Jaynes–Cummings–Hubbard model on the body-centred tetragonal lattice at filling 1

Each site of the infinite body-centred tetragonal lattice (square layers, each site above the centre of a square) holds any number of photons a, and one two-level atom with lowering operator σ, so that n = a†a + σ†σ counts excitations. A site has 4 in-plane bonds and 8 interlayer bonds.
H = −Σ_in-plane K_ij − 3 Σ_interlayer K_ij + Σ u_i, with K_ij = a_i†a_j + h.c. and u = 100σ†σ − 200(a†σ + σ†a).
Bound e, the lowest energy per site at mean density ⟨n⟩ = 1.

Bounds and percentage ranges are rounded outwards (lower ends down, upper ends up), and the tail's coefficients down. Gaps and other percentages come from the printed numbers.

Anderson's bound writes H as a sum of overlapping cluster Hamiltonians h, each at least its lowest level. A chemical potential handles the density: replacing u by v = u + 120n shifts e by 120. Each h conserves N = Σ n, so small N can be diagonalized (levels at or near the minimum are rounded down, to certified floors). For the tail of large N, h is bounded by a sum of one-site floors, since ±K_ij ≤ n_i + n_j, and a tangent to the lower polariton, 50 − √(2500 + 40000n), gives u ≥ −16129/152 − (1250/19)n.
An in-plane bond has h = −K₁₂ + (1/28)(v₁ + v₂). On |σ, σ⟩, |a, σ⟩, |a, a⟩, |aσ, 0⟩, |a², 0⟩ (symmetrized) it is [110/7, −(50/7)√2, 0, 0, 0; −(50/7)√2, 85/7, −(50/7)√2, −1, 0; 0, −(50/7)√2, 60/7, 0, −2; 0, −1, 0, 85/7, −(50/7)√2; 0, 0, −2, −(50/7)√2, 60/7]. For N = 0…4 the lowest levels are 0, −1.928, −3.1866, −3.077, −2.483. For whole n the floor is (249/266)n − 3.7898 ≥ 0.92n − 3.7898 on each end, so h ≥ 0.92N − 7.5796, which is at least −2.9796 from N = 5 on.
An interlayer bond has 3 times the h of an in-plane bond.
So e ≥ −120 + 2 × (−3.1866) + 4 × (−9.5598) ≥ −164.613.

Trial states bound e from above. The best Gutzwiller product of one-site states that was found has probabilities P(0), P(1), … ≈ 0.118, 0.770, 0.107, 0.005, <0.001, … with |⟨a⟩| = 0.64 and |⟨σ⟩| = 0.34. From its unrounded amplitudes, on-site energy −147.1559 and hopping −11.4357 give e ≤ −158.591. Products of clusters of 2 sites, holding 1/8 of the interlayer bonds, give −158.623. Those of 3 sites, holding 1/6 of the in-plane bonds and 1/6 of the interlayer bonds, give −158.638.

In the table, a cluster's bonds first have equal weights within a class, each with its share of its ends. Then each u, n and bond gets its own weight. The chemical potential is optimized for every entry. Sectors up to the listed N are certified one by one, on symmetric states, which hold the lowest level by Perron–Frobenius. A 4-clique is four mutually bonded sites. Gaps from the reweighted bounds to −158.638 are relative to T = 11.4, the size of the hopping energy in the cluster product.
clusters | sites | N ≤ | states in the largest sector | e ≥ (equal) | e ≥ (reweighted) | gap | seconds
bonds | 2, 2 | 18 | 37 | −164.612 | −164.612 | 52% | 0.2
pairs of adjacent bonds of one class | 3, 3 | 12 | 301 | −162.869 | −162.629 | 35% | 1
triangles | 3 | 8 | 137 | −162.681 | −162.609 | 35% | 0.3
4-cliques | 4 | 10 | 398 | −161.723 | −161.723 | 27% | 0.4

At the optimum the 4-site cluster has N = 4, and P(n) ≈ 0.085, 0.831, 0.082, 0.002, <0.001, …, against 0.117, 0.772, 0.106, 0.005, <0.001, … in the cluster product. Thus −161.723 ≤ e ≤ −158.638, and the Gutzwiller bound is too high by 0.41% to 28% of T.

With the hopping scaled by s, using reweighted 4-cliques:
s | e ≥ | Gutzwiller e ≤
1/4 | −156.426 | −156.155
1/2 | −157.349 | −156.155
3/4 | −159.097 | −156.435
5/4 | −165.100 | −161.896
3/2 | −169.025 | −165.828
2 | −177.899 | −174.747
As e is concave in s, the true hopping energy at s = 1 is at least (−177.899 + 158.638)/1 = −19.261 and at most (−158.638 + 156.426)/0.75 < −2.949.